Three different atoms in a one-dimensional trap

Atoms A, B and C of masses 4, 1 and 1 move on a continuous line, each in a harmonic trap with ħ = ω = 1. Pairs repel by gδ(x − x′), with g(AB) = 1, g(AC) = 10 and g(BC) = 3. E is the third level of even parity of the internal motion, without the centre of mass's ½.

Bounds are rounded outwards (lower ones down, upper ones up). Gaps come from the printed numbers.

In mass-scaled coordinates this is a plane oscillator, where a pair of reduced mass μ makes a δ line of strength γ = g√μ: 1√(4/5) = 0.89443 for AB, 10√(4/5) = 8.9443 for AC and 3√(1/2) = 2.1213 for BC. Each ordering fills a wedge of angle φ, with cos²φ = (4/5) × (4/5)/4² = 1/25 (78.463°) for BAC, cos²φ = (4/5) × (1/2)/1² = 2/5 (50.768°) for ABC and cos²φ = (4/5) × (1/2)/1² = 2/5 (50.768°) for ACB. Free levels are 1, 3, 3, 3, 5, 5, 5, 5, …, and hard cores on all three pairs give 1 + 180°/50.768° in ACB, so 3 ≤ E ≤ 4.546.

In the free states with (2, 0), (1, 1) and (0, 2) quanta along and across AB, √π V = 0.89443 × [[1, 0, 0], [0, 0, 0], [0, 0, 1/2]] + 8.9443 × [[0.4624, −0.1219, 0.0576], [−0.1219, 0.1152, 0.2605], [0.0576, 0.2605, 0.9224]] + 2.1213 × [[17/50, −0.0693, 9/25], [−0.0693, 18/25, −0.2771], [9/25, −0.2771, 11/25]] ≈ [[5.752, −1.237, 1.279], [−1.237, 2.558, 1.742], [1.279, 1.742, 9.631]], with eigenvalues 1.599, 6.085 and 10.257, so first order estimates 3 + 6.085/√π = 6.433, beyond even the hard-core value.

Weinstein weakens each line by letting it act on only n Hermite modes. With G their free resolvent, each negative eigenvalue of 1/γ + G(ε) is a level lifted above ε. Take ε = 3.32 and the mode exp(−x²/2), which leaves 2.82 for the motion across. On one line G = Γ(−1.16)/2Γ(−0.66) = −0.7603. Between lines √π G = Σⱼ C(2j, j) 4⁻ʲ cos²ʲφ/(2j + 1 − ε):
AB and AC: −1/2.32 − (1/50)/0.32 + (3/5000)/1.68 + 2.00×10⁻⁵/3.68 + 7.00×10⁻⁷/5.68 + …, so the whole series gives G = −0.2782
AB and BC: −1/2.32 − (1/5)/0.32 + (3/50)/1.68 + (1/50)/3.68 + (7/1000)/5.68 + …, so G = −0.5716
AC and BC: −1/2.32 − (1/5)/0.32 + (3/50)/1.68 + (1/50)/3.68 + (7/1000)/5.68 + …, so G = −0.5716.
On AB, AC and BC, 1/γ + G = [[1.1180 − 0.7603, −0.2782, −0.5716], [−0.2782, 0.1118 − 0.7603, −0.5716], [−0.5716, −0.5716, 0.4714 − 0.7603]], with eigenvalues −1.27, −0.0029 and 0.693. Of four free levels under 3.32, two can stay, so E ≥ 3.32. At 3.37, [[0.487, −0.268, −0.518], [−0.268, −0.519, −0.518], [−0.518, −0.518, −0.160]] lifts one of four, too few.

Rayleigh–Ritz with polynomials in each wedge's polar coordinates gives upper bounds. Gaps are relative to the shift from 3, about 1.12.
n | trial functions | lower | upper | gap | time
1 | hard cores | 3.32 | 4.55 | 110% | 0.12 s
2 | 19 | 4.11 | 4.24 | 12% | 0.13 s
4 | 61 | 4.12039 | 4.12055 | 0.014% | 0.15 s
8 | 127 | 4.1204978 | 4.1205069 | 0.00081% | 0.21 s
16 | 271 | 4.1205048 | 4.1205068 | 0.00018% | 0.40 s
32 | 433 | 4.12050617 | 4.12050678 | 5.4×10⁻⁵% | 1.0 s
So 4.12050617 ≤ E ≤ 4.12050678. Eight modes give 3.986 without AB (whose trial ⟨V⟩ is 0.099), 3.534 without AC (whose trial ⟨V⟩ is 0.144) and 4.046 without BC (whose trial ⟨V⟩ is 0.073).

The same methods enclose the other low levels of this symmetry.
level | free | bounds (lower at n = 8) | all cores hard
lowest | 1 | [2.6005, 2.6018] | 1 + 180°/78.463° ≈ 3.294 in BAC
second | 3 | [3.561099, 3.561178] | 1 + 180°/50.768° ≈ 4.546 in ABC
fourth | 3 | [4.5101, 4.5138] | 3 + 180°/78.463° ≈ 5.294 in BAC
fifth | 5 | [5.170215, 5.170222] | 1 + 360°/78.463° ≈ 5.588 in BAC
sixth | 5 | [5.50713, 5.50733] | 3 + 180°/50.768° ≈ 6.546 in ABC

Scaling all couplings:
g(AB), g(AC), g(BC) | lower at n = 16 | upper
0.1, 1, 0.3 | 3.307968 | 3.307980
0.5, 5, 1.5 | 3.880122 | 3.880140
2, 20, 6 | 4.3080312 | 4.3080318
10, 100, 30 | 4.4973022 | 4.4973030